CH₃⁸⁺ as a zigzag: a lower bound from the local energy of a combination of Slater functions

An electron moves around these fixed nuclei, with positions (x, y, z) in bohr:
  1: charge 6 at (0.005, 0.002, 0)
  2: charge 1 at (−0.145, −0.134, 0)
  3: charge 1 at (−0.345, −0.034, 0)
  4: charge 1 at (−0.495, −0.17, 0)
E is the ground-state energy. In atomic units, without the constant repulsion between the nuclei, H = −∇²/2 + V, where V is the sum over the nuclei of −(charge)/(distance from the nucleus). Write Δ for ∇².
A variational calculation with many Gaussians gives E ≈ −27.091 (computed). The task is to prove a lower bound without a basis set.

Terms that are alike share a coefficient, and are written as sums:
  Σ is over all the nuclei
  Σ_A is over nucleus 1
  Σ_C is over nucleus 3
  Σ_K is over the pair (1, 2), 0.20 apart
  Σ_L is over the pair (2, 3), 0.22 apart
  Σ_M is over the pair (3, 4), 0.20 apart
Inside a sum, a is the electron's distance from the first nucleus and b from the second. So |∇a| = 1 and Δa = 2/a, and c = ∇a·∇b is the cosine of the angle between the directions to the two nuclei. Also r² = x² + y² + z².

For a positive function P, which may have cusps but no kink across a surface, the local energy of φ = P is
  W = Hφ/φ = V − ΔP/(2P).
For any state ψ, integration by parts gives ⟨ψ|H − W|ψ⟩ = ∫|∇ψ − ψ∇φ/φ|²/2 ≥ 0, so E ≥ inf W (Barta's inequality). If P is a linear combination of fixed functions, W ≥ a given bound is one linear constraint on the coefficients for each point, so the best bound comes from linear programs, and needs no integrals. Only a few constraints are active. Adding a multiple of f to P changes W at the rate ((V − W)f − Δf/2)/P. The sum of these rates, weighted by the active constraints' Lagrange multipliers, is the rate at which the best bound starts to change, so it gives the coefficient's sign. The exception is an f that outgrows P far away, as a negative coefficient would then make P negative. Limits are for ε → 0⁺. Where W diverges, the constraint is that its leading coefficient is not negative, and the rates are those of that coefficient. The rates use the printed coefficients. Multipliers and optimized values are only computed. The multipliers add up to 1, apart from those where W diverges, and negligible ones are left out. “Proved” means that P > 0 and W ≥ the bound were verified for all configurations by interval arithmetic on boxes, with 1/r as a coordinate far away, and with each pole bounded through its coefficient. Proved bounds are rounded down, and the gaps and their percentages come from the bounds and E as printed.

Far away, W tends to −k²/2 if P falls off as exp(−kr), so the bound can only approach E if k ≤ √(−2E) ≈ 7.36. Start with equal orbitals on all the nuclei, P = Σ(exp(−7a)). At a nucleus, W has a pole with coefficient 7/P minus the charge. For one nucleus of each kind:
  nucleus 1: P ≈ 1.352, coefficient −0.822
  nucleus 2: P ≈ 1.537, coefficient 3.554
  nucleus 3: P ≈ 1.537, coefficient 3.554
  nucleus 4: P ≈ 1.352, coefficient 4.178
A negative pole leaves W unbounded below, so this gives no bound.

Each new term comes from a scan of simple ones, with exponents and constants sized from the variational calculation. Every candidate in turn is added, with all the coefficients roughly optimized, and is set aside if that fails or makes them very large. One of the rest is picked by how close its bound comes to the computed E, with a penalty for a long formula. The other candidates shown are sampled afterwards, favouring those that gain, but leaving out any that beat it or nearly tie. Pairs of the candidates shown are tried too, though some may be skipped. A pair is kept only if it looks clearly better than those tried that include the term picked and have no tiny coefficient. The search also tries dropping a term that it added earlier. These tries are reported only when they are adopted.

Round 1. About 130 candidates are tried for a term βf, including these:
  f = Σ_K((a² − b²) exp(−20a)), Δf = Σ_K((−120a + 40b²/a + 400a² − 400b² + 80bc) exp(−20a)).
  f = Σ_M(exp(−7a − 3.5b)), Δf = Σ_M((−14/a − 7/b + 61.25 + 49c) exp(−7a − 3.5b)).
  f = Σ_K(exp(−5.6a − 1.4b)), Δf = Σ_K((−11.2/a − 2.8/b + 1.96(17 + 8c)) exp(−5.6a − 1.4b)).
  f = Σ_K(exp(−7a)/(0.5 + b)), Δf = Σ_K((−14/(a(0.5 + b)) + 49/(0.5 + b) − 2/(b(0.5 + b)²) + 14c/(0.5 + b)² + 2/(0.5 + b)³) exp(−7a)).
  f = Σ_C(exp(−7a)), Δf = Σ_C((49 − 14/a) exp(−7a)).
  f = Σ_L((b² − a²) exp(−10b)), Δf = Σ_L((20a²/b − 60b − 100a² + 40ac + 100b²) exp(−10b)).
  f = exp(−10√(0.1 + r²)), Δf = (100r²/(0.1 + r²) + 10r²/((0.1 + r²)√(0.1 + r²)) − 30/√(0.1 + r²)) exp(−10√(0.1 + r²)).
With all the coefficients optimized again:
  f | best β | bound
  Σ_K((a² − b²) exp(−20a)) | −4.2 | −69
  Σ_M(exp(−7a − 3.5b)) | no bound
  Σ_K(exp(−5.6a − 1.4b)) | no bound
  Σ_K(exp(−7a)/(0.5 + b)) | 3.4 | −33
  Σ_C(exp(−7a)) | no bound
  Σ_L((b² − a²) exp(−10b)) | −76 | −106
  exp(−10√(0.1 + r²)) | −7.9 | −50
Keep Σ_K(exp(−7a)/(0.5 + b)), so that P = Σ(exp(−7a)) + β Σ_K(exp(−7a)/(0.5 + b)).
With β = 3, E ≥ −33.3 is proved, which leaves a gap of 6.2 to the computed E.
At the optimum, the active constraint is:
  (1) (−0.17, 0.14, 0), 0.22 from nucleus 1: multiplier 1

Round 2. About 130 candidates are tried for a term γf, including these:
  f = Σ_K(exp(−3.5a − 3.5b)/(a + b)), Δf = Σ_K((−7/(a(a + b)) − 7/(b(a + b)) + 24.5(1 + c)/(a + b) − 2/(a(a + b)²) − 2/(b(a + b)²) + 14(1 + c)/(a + b)² + 4(1 + c)/(a + b)³) exp(−3.5a − 3.5b)).
  f = Σ_A(a exp(−7a)), Δf = Σ_A((2/a − 28 + 49a) exp(−7a)). It outgrows P far away, so γ ≥ 0.
  f = Σ_K((a + b) exp(−3.5a − 3.5b)), Δf = Σ_K((2/a − 7(a + b)/a + 2/b − 7(a + b)/b − 14(1 + c) + 24.5(1 + c)(a + b)) exp(−3.5a − 3.5b)). It outgrows P far away, so γ ≥ 0.
  f = Σ_M(b exp(−7a)), Δf = Σ_M((2/b − 14b/a + 49b − 14c) exp(−7a)). It outgrows P far away, so γ ≥ 0.
With all the coefficients optimized again:
  f | rate at (1) | best γ | bound
  Σ_K(exp(−3.5a − 3.5b)/(a + b)) | −4.3 | −0.23 | −32.4
  Σ_A(a exp(−7a)) | 0.49 | 6.3 | −31.7
  Σ_K((a + b) exp(−3.5a − 3.5b)) | 0.73 | 11 | −30.9
  Σ_M(b exp(−7a)) | 0.63 | 4.6 | −32.3
Keep Σ_K((a + b) exp(−3.5a − 3.5b)), so that P = Σ(exp(−7a)) + β Σ_K(exp(−7a)/(0.5 + b)) + γ Σ_K((a + b) exp(−3.5a − 3.5b)).
With γ = 10 and β = 8, E ≥ −31.1 is proved, which leaves a gap of 4.0.
At the optimum, the active constraints are:
  (1) (−0.21, 0.05, 0), 0.16 from nucleus 3: multiplier 0.59
  (2) (0.05, 0.08, 0), 0.090 from nucleus 1: multiplier 0.41

Round 3. About 130 candidates are tried for a term δf, including these:
  f = Σ_L((a² − b²) exp(−10a)), Δf = Σ_L((−60a + 20b²/a + 100a² − 100b² + 40bc) exp(−10a)).
  f = Σ_L(b exp(−7a)), Δf = Σ_L((2/b − 14b/a + 49b − 14c) exp(−7a)).
  f = Σ_M(exp(−7b)/(0.5 + a)), Δf = Σ_M((−14/(b(0.5 + a)) + 49/(0.5 + a) − 2/(a(0.5 + a)²) + 14c/(0.5 + a)² + 2/(0.5 + a)³) exp(−7b)).
  f = Σ_C(exp(−7a)).
With all the coefficients optimized again:
  f | rates at (1), (2) | weighted sum | best δ | bound
  Σ_L((a² − b²) exp(−10a)) | 0.10, 0.029 | 0.071 | 12 | −30.4
  Σ_L(b exp(−7a)) | −0.28, −0.27 | −0.28 | −4.9 | −30.2
  Σ_M(exp(−7b)/(0.5 + a)) | −0.54, −0.14 | −0.38 | −0.45 | −30.8
  Σ_C(exp(−7a)) | 0.69, −0.40 | 0.24 | 6.1 | −30.7
Keep Σ_L(b exp(−7a)), so that P = Σ(exp(−7a)) + β Σ_K(exp(−7a)/(0.5 + b)) + γ Σ_K((a + b) exp(−3.5a − 3.5b)) + δ Σ_L(b exp(−7a)).
With δ = −5, γ = 20 and β = 15, E ≥ −30.3 is proved, which leaves a gap of 3.2.

Round 4. So far k = 7. Try other values in P = Σ(exp(−ka)) + β Σ_K(exp(−ka)/(0.5 + b)) + γ Σ_K((a + b) exp(−0.5ka − 0.5kb)) + δ Σ_L(b exp(−ka)), optimizing the coefficients for each:
  k = 5.2: no bound
  k = 5.8: no bound
  k = 6.4: −30.45
  k = 6.9: −30.21
  k = 7: −30.20
  k = 7.3: −30.24
So k stays at 7.

Round 5. About 130 candidates are tried for a term ηf, including these:
  f = Σ_L((a² − b²) exp(−10a)).
  f = y exp(−10√(0.05 + r²)), Δf = (100r²y/(0.05 + r²) + 10r²y/((0.05 + r²)√(0.05 + r²)) − 50y/√(0.05 + r²)) exp(−10√(0.05 + r²)).
  f = Σ_K((a − b) exp(−7a)), Δf = Σ_K((2/a − 2/b − 28 + 14b/a + 49a − 49b + 14c) exp(−7a)).
  f = Σ_K(exp(−7a)/(0.2 + b)), Δf = Σ_K((−14/(a(0.2 + b)) + 49/(0.2 + b) − 2/(b(0.2 + b)²) + 14c/(0.2 + b)² + 2/(0.2 + b)³) exp(−7a)).
  f = Σ_K(exp(−3.5a − 7b)), Δf = Σ_K((−7/a − 14/b + 61.25 + 49c) exp(−3.5a − 7b)).
  f = Σ_M(b² exp(−7a)), Δf = Σ_M((6 − 14b²/a + 49b² − 28bc) exp(−7a)). It outgrows P far away, so η ≥ 0.
  f = Σ_K(a exp(−7b)), Δf = Σ_K((2/a − 14a/b + 49a − 14c) exp(−7b)).
With all the coefficients optimized again:
  f | best η | bound
  Σ_L((a² − b²) exp(−10a)) | −20 | −30.0
  y exp(−10√(0.05 + r²)) | 22 | −29.7
  Σ_K((a − b) exp(−7a)) | −1.9 | −30.1
  Σ_K(exp(−7a)/(0.2 + b)) | −0.85 | −30.0
  Σ_K(exp(−3.5a − 7b)) | no gain (meaning under about 1% of what is left to gain)
  Σ_M(b² exp(−7a)) | no gain
  Σ_K(a exp(−7b)) | 7.4 | −30.2
Keep y exp(−10√(0.05 + r²)), so that P = Σ(exp(−7a)) + β Σ_K(exp(−7a)/(0.5 + b)) + γ Σ_K((a + b) exp(−3.5a − 3.5b)) + δ Σ_L(b exp(−7a)) + ηy exp(−10√(0.05 + r²)).
With η = 20, δ = −3.4, γ = 13 and β = 9.6, E ≥ −29.8 is proved, which leaves a gap of 2.7.

So far, P = Σ(exp(−7a)) + 9.6 Σ_K(exp(−7a)/(0.5 + b)) + 13 Σ_K((a + b) exp(−3.5a − 3.5b)) − 3.4 Σ_L(b exp(−7a)) + 20y exp(−10√(0.05 + r²))
gives E ≥ −29.8. The gap is 10% of the binding energy, −E.

The search went further. Those steps are left out, as each gained little or was not proved, but they did lead to a better bound. The best one proved is E ≥ −29.5, which leaves a gap of 2.4, and comes from
  P = Σ(exp(−7a)) + 9.1 Σ_K(exp(−7a)/(0.5 + b)) + 13 Σ_K((a + b) exp(−3.5a − 3.5b)) − 3 Σ_L(b exp(−7a)) + 20y exp(−10√(0.05 + r²)) − 0.13 Σ_K(exp(−3.5a − 3.5b)/(a + b)).